Casimir inequalities for a spin-(½, ½, 3/2, 1) Heisenberg strip with four sites, two pentagons and two hexagons per cell

Each cell n ∈ ℤ has spins aₙ, bₙ, cₙ and dₙ of lengths ½, ½, 3/2 and 1 (ħ = 1), and

H = Σₙ [4 (aₙ·bₙ + aₙ·cₙ + bₙ·aₙ₊₁ + cₙ·cₙ₊₁) − 3 (cₙ·dₙ + dₙ·bₙ₊₁)].

Bound the ground-state energy per cell, e, in exact rationals by adding angular momenta.

Bounds and percentage ranges are rounded outwards (lower ends down, upper ends up), but a fraction's decimal after ≈ is rounded to the nearest. The gap and percentages come from the printed bounds.

Averaged over n, let x = ⟨aₙ·bₙ⟩, y = ⟨aₙ·cₙ⟩, z = ⟨bₙ·aₙ₊₁⟩, u = ⟨cₙ·dₙ⟩, v = ⟨cₙ·cₙ₊₁⟩ and w = ⟨dₙ·bₙ₊₁⟩, so that e = 4x + 4y + 4z − 3u + 4v − 3w. A block here is two groups of spins, with one coupling inside each and one between them. The pairs in a group of total length A add up to [A(A + 1) − Σs(s + 1)]/2, and groups of lengths A ≥ B have a scalar product in [−B(A + 1), AB]. A block's lowest level is a linear inequality on the means, and a linear program combines these.

Single bonds give x ≥ −3/4, y ≥ −5/4, z ≥ −3/4, u ≤ 3/2, v ≥ −15/4 and w ≤ 1/2, so e ≥ −3 − 5 − 3 − 9/2 − 15 − 3/2 = −32.

Blocks of three spins:
- a₁·(b₁ + c₁) ≥ −½×(2 + 1), so x + y ≥ −3/2 (the last optimum had −2).
- b₁·(a₁ + a₂) ≥ −½×(1 + 1), so x + z ≥ −1 (was −3/2).
- a₂·(b₁ + c₂) ≥ −½×(2 + 1), so y + z ≥ −3/2 (was −2).
- c₂·(c₁ + c₃) ≥ −3/2×(3 + 1), so v ≥ −3 (was −15/4).
Then e = 2(x + y) + 2(x + z) + 2(y + z) − 3u + 4v − 3w ≥ −3 − 2 − 3 − 9/2 − 12 − 3/2 = −26. An optimal point is x = −1/2, y = −1, z = −1/2, u = 3/2, v = −3, w = 1/2.

Blocks of four spins:
- a₂·(b₁ + b₂ + c₂) ≥ −½×(5/2 + 1), so x + y + z ≥ −7/4 (was −2).
Then e = 4(x + y + z) − 3u + 4v − 3w ≥ −7 − 9/2 − 12 − 3/2 = −25. An optimal point is x = −1/4, y = −3/4, z = −3/4, u = 3/2, v = −3, w = 1/2. Such blocks of five or six gain nothing in x, y, z, u, v and w alone.

Bring in the uncoupled p = ⟨cₙ·aₙ₊₁⟩, q = ⟨cₙ·bₙ₊₁⟩, r = ⟨bₙ·cₙ₊₁⟩ and t = ⟨aₙ·cₙ₊₁⟩, which must cancel in the end:
- With a₂ + b₂ of length 0 or 1, −2 c₁·(a₂ + b₂) + 3 a₂·b₂ is at least 0 − 9/4 = −9/4 or −3 + 3/4 = −9/4, so 3x − 2p − 2q ≥ −9/4.
- With a₁ + b₁ of length 0 or 1, −2 c₂·(a₁ + b₁) + 3 a₁·b₁ is at least 0 − 9/4 = −9/4 or −3 + 3/4 = −9/4, so 3x − 2r − 2t ≥ −9/4.
- With b₁ + a₂ of length 0 or 1, 2 c₂·(b₁ + a₂) + 5 b₁·a₂ is at least 0 − 15/4 = −15/4 or −5 + 5/4 = −15/4, so 2y + 5z + 2r ≥ −15/4.
- With a₂ + c₂ of length 1 or 2, (c₁ + c₃)·(a₂ + c₂) + 2 a₂·c₂ is at least −4 − 5/2 = −13/2 or −8 + 3/2 = −13/2, so 2y + 2v + p + t ≥ −13/2.
- With c₁ + b₂ of length 1 or 2, −2 d₁·(c₁ + b₂) + c₁·b₂ is at least −2 − 5/4 = −13/4 or −4 + 3/4 = −13/4, so −2u − 2w + q ≥ −13/4.
Then e = (2/3)(3x − 2p − 2q) + (2/3)(3x − 2r − 2t) + (2/3)(2y + 5z + 2r) + (4/3)(2y + 2v + p + t) + (2/3)z − (1/3)u + (4/3)(−2u − 2w + q) + (4/3)v − (1/3)w ≥ −3/2 − 3/2 − 5/2 − 26/3 − 1/2 − 1/2 − 13/3 − 4 − 1/6 = −71/3 ≈ −23.6667. An optimal point is x = −1/4, y = −5/12, z = −3/4, u = 3/2, v = −3, w = 1/2, p = 0, q = 3/4, r = 5/12, t = 1/3.

All two-group blocks of up to six among nine consecutive spins (ordered a₁, b₁, c₁, d₁, a₂, …), with 32 unknowns, give e ≥ −23.1619 from 28 inequalities, a separate certificate that is not printed. The uncoupled p, q, r and t were picked with hindsight, by trying subsets of the means in this program's certificate.

From above, take products of blocks in which two groups at full length are coupled to their least total spin. The projection theorem gives the moments, and a bond between blocks has their product. Periods of 1 and 2 cells were searched.
- Single spins, repeated every two cells: point a₁, b₁, c₂, d₂ up and c₁, d₁, a₂, b₂ down. Then x = 1/4, y = −3/4, z = −1/4, u = 3/2, v = −9/4 and w = 1/2, so e ≤ −18.
- Pairs: nothing lower was found.
- Up to five spins, repeated every two cells: couple b₁ + c₂ + d₂ (spin 3) with a₂ to total spin 5/2, pointing down, so that ⟨b₁·a₂⟩ = −1/3, ⟨a₂·c₂⟩ = −1, ⟨a₂·d₂⟩ = −2/3, ⟨bᶻ₁⟩ = −10/21, ⟨cᶻ₂⟩ = −10/7, ⟨dᶻ₂⟩ = −20/21 and ⟨aᶻ₂⟩ = 5/14; likewise b₂ + c₃ + d₃ with a₃, pointing up. Then x = 25/147, y = −1, z = −1/3, u = 3/2, v = −100/49 and w = 200/441, so e ≤ −5491/294 ≈ −18.6769.

Numerically, weighted clusters of 9 spins certify e ≥ −22.006 (0.2 s for the best cluster tried), and a matrix-product state of bond dimension 32 certifies e ≤ −20.910 (2 s). The gap between the rational bounds −23.1619 (from all two-group blocks) and −5491/294 is 4.49, about 21% of |e| ≈ 20.910. By the numerical bounds, the rational lower bound's own error is 25 to 51% of that gap.

The matrix-product state has x = 0.0854, y = −0.8028, z = −0.5086, u = 1.4179, v = −2.6346, w = 0.4048, p = 0.5479, q = 0.5229, r = 0.6029 and t = 0.5464 (uncertified). Its excess over −71/3, which includes its own error, is the sum of each inequality's slack times its multiplier:

inequality | slack | multiplier | product
3x − 2p − 2q ≥ −9/4 | 0.3646 | 2/3 | 0.2431
3x − 2r − 2t ≥ −9/4 | 0.2076 | 2/3 | 0.1384
2y + 5z + 2r ≥ −15/4 | 0.8072 | 2/3 | 0.5381
2y + 2v + p + t ≥ −13/2 | 0.7195 | 4/3 | 0.9593
z ≥ −3/4 | 0.2414 | 2/3 | 0.1609
u ≤ 3/2 | 0.0821 | 1/3 | 0.0274
−2u − 2w + q ≥ −13/4 | 0.1275 | 4/3 | 0.1700
v ≥ −3 | 0.3654 | 4/3 | 0.4872
w ≤ 1/2 | 0.0952 | 1/3 | 0.0317

These products, from the rounded means, add up to 2.7561.